Testing whether energies add for a quartic potential on the line

(a) A particle on the line has H = −d²/dx² + V with V = x⁴/2 − x²/4 − 2|x| (ħ²/2m = 1). E₀ is its lowest energy among odd states. Writing ψ = xf(|x|) makes f a radial function in 3 dimensions, with ∇²f = f″ + 2f′/x and weight x². Below, x stands for |x|. Let e₁ and e₂ be the corresponding energies with V replaced by V₁ = x⁴/4 − 2x and by V₂ = x⁴/4 − x²/4. Prove or refute the claim E₀ ≥ e₁ + e₂.
(b) As in (a), with V = x⁴/2 − 4x² − 2|x|, V₁ = x⁴/4 − 4x² and V₂ = x⁴/4 − 2x.
(c) As in (a), with V = x⁴/2 − 9x² − 2|x|, V₁ = x⁴/4 − 9x² and V₂ = x⁴/4 − 2x.

Bounds are rounded outwards (lower ones down, upper ones up). Percentages and bounds on e₁ + e₂ come from the rounded numbers as printed.

(a) Adding the two Hamiltonians counts the kinetic energy twice, so the claim is not automatic. For real W(x), integrating ‖f′ + Wf‖² by parts gives H = A†A + U, with A = d/dx + W and U = V + div W − W², where div W = W′ + 2W/x (it is enough to treat f that vanish near x = 0). As A†A ≥ 0, H ≥ inf U, and a number lies under U if the difference can be written with no negative term.

For V₁. With W = ax², U = (1/4 − a²)x⁴ + (4a − 2)x, and inf U is largest near a = 0.500. For W = x²/2,
  div W = 2x and W² = x⁴/4
  U = 0
so e₁ ≥ 0.

For V₂. With W = ax, U = x⁴/4 − (a² + 1/4)x² + 3a, and inf U is largest near a = 0.817. For W = 3x/4,
  div W = 9/4 and W² = 9x²/16
  U = x⁴/4 − 13x²/16 + 9/4
  U − 14/9 = x⁴/4 − 13x²/16 + 25/36 = (1/4)(x² − 5/3)² + x²/48 ≥ 0
so e₂ ≥ 14/9 > 1.55.

For V. The state f = e^(−a²x²/2) has ⟨xⁿ⁺²⟩/⟨xⁿ⟩ = (n + 3)/(2a²) and ⟨x⟩ = 2/(√π·a), and kinetic energy 3a²/2. So ⟨H⟩ = 3a²/2 + 15/(8a⁴) − 3/(8a²) − 4/(√π·a), which has a minimum near a = 1.05, and a = 1 gives E₀ ≤ 3/2 + 15/8 − 3/8 − 4/√π = 3 − 4/√π < 0.75.

So E₀ ≤ 0.75 < 1.55 ≤ e₁ + e₂, and the claim is false. Numerically (uncertified) e₁ ≈ 0.000, e₂ ≈ 2.021 and E₀ ≈ 0.576, so the sum is off by 61% of the height above the bottom of the well (2.35).

(b) For V₁. Take f = φ = x¹⁰ e^(−3x²/4), so that f′/φ = 10/x − 3x/2. Averaging over the normalized φ², ⟨xⁿ⁺²⟩/⟨xⁿ⟩ = (n + 23)/3, so ⟨1/x²⟩ = 1/7, ⟨x²⟩ = 23/3 and ⟨x⁴⟩ = 575/9. Then
  kinetic = ⟨9x²/4 − 30 + 100/x²⟩ = 69/4 − 30 + 100/7 = 43/28
  potential = ⟨x⁴/4 − 4x²⟩ = 575/36 − 92/3 = −529/36
and e₁ ≤ 43/28 − 529/36 = −829/63 < −13.15.

For V₂. The state f = e^(−a²x²/2) has ⟨xⁿ⁺²⟩/⟨xⁿ⟩ = (n + 3)/(2a²) and ⟨x⟩ = 2/(√π·a), and kinetic energy 3a²/2. So ⟨H⟩ = 3a²/2 + 15/(16a⁴) − 4/(√π·a), which has a minimum near a = 0.930, and a = 1 gives e₂ ≤ 3/2 + 15/16 − 4/√π = 39/16 − 4/√π < 0.19.

For V. With W = ax², U = (1/2 − a²)x⁴ − 4x² + (4a − 2)x, and inf U is largest near a = 0.200. For W = x²/4,
  div W = x and W² = x⁴/16
  U = 7x⁴/16 − 4x² − x
  U + 34/3 = 7x⁴/16 − 4x² − x + 34/3 = (7/16)(x² − 24/5)² + (1/5)(x − 5/2)² + 1/300 ≥ 0
so E₀ ≥ −34/3 > −11.34.

So e₁ + e₂ ≤ −12.96 < −11.34 ≤ E₀, and the claim is true here. Numerically (uncertified) e₁ ≈ −13.238, e₂ ≈ 0.000 and E₀ ≈ −9.154, so the sum is off by 138% of the height above the bottom of the well (2.96).

(c) For V₁. Take f = φ = x³⁴ e^(−x²), so that f′/φ = 34/x − 2x. Averaging over the normalized φ², ⟨xⁿ⁺²⟩/⟨xⁿ⟩ = (n + 71)/4, so ⟨1/x²⟩ = 4/69, ⟨x²⟩ = 71/4 and ⟨x⁴⟩ = 5183/16. Then
  kinetic = ⟨4x² − 136 + 1156/x²⟩ = 71 − 136 + 4624/69 = 139/69
  potential = ⟨x⁴/4 − 9x²⟩ = 5183/64 − 639/4 = −5041/64
and e₁ ≤ 139/69 − 5041/64 < −76.75.

For V₂. The state f = e^(−a²x²/2) has ⟨xⁿ⁺²⟩/⟨xⁿ⟩ = (n + 3)/(2a²) and ⟨x⟩ = 2/(√π·a), and kinetic energy 3a²/2. So ⟨H⟩ = 3a²/2 + 15/(16a⁴) − 4/(√π·a), which has a minimum near a = 0.930, and a = 1 gives e₂ ≤ 3/2 + 15/16 − 4/√π = 39/16 − 4/√π < 0.19.

For V. With W = ax², U = (1/2 − a²)x⁴ − 9x² + (4a − 2)x, and inf U is largest near a = 0.0697. For W = x²/5,
  div W = 4x/5 and W² = x⁴/25
  U = 23x⁴/50 − 9x² − 6x/5
  U + 239/5 = 23x⁴/50 − 9x² − 6x/5 + 239/5 = (23/50)(x² − 10)² + (1/5)(x − 3)² ≥ 0
so E₀ ≥ −239/5 = −47.8.

So e₁ + e₂ ≤ −76.56 < −47.80 ≤ E₀, and the claim is true here. Numerically (uncertified) e₁ ≈ −76.786, e₂ ≈ 0.000 and E₀ ≈ −42.251, so the sum is off by 803% of the height above the bottom of the well (4.30).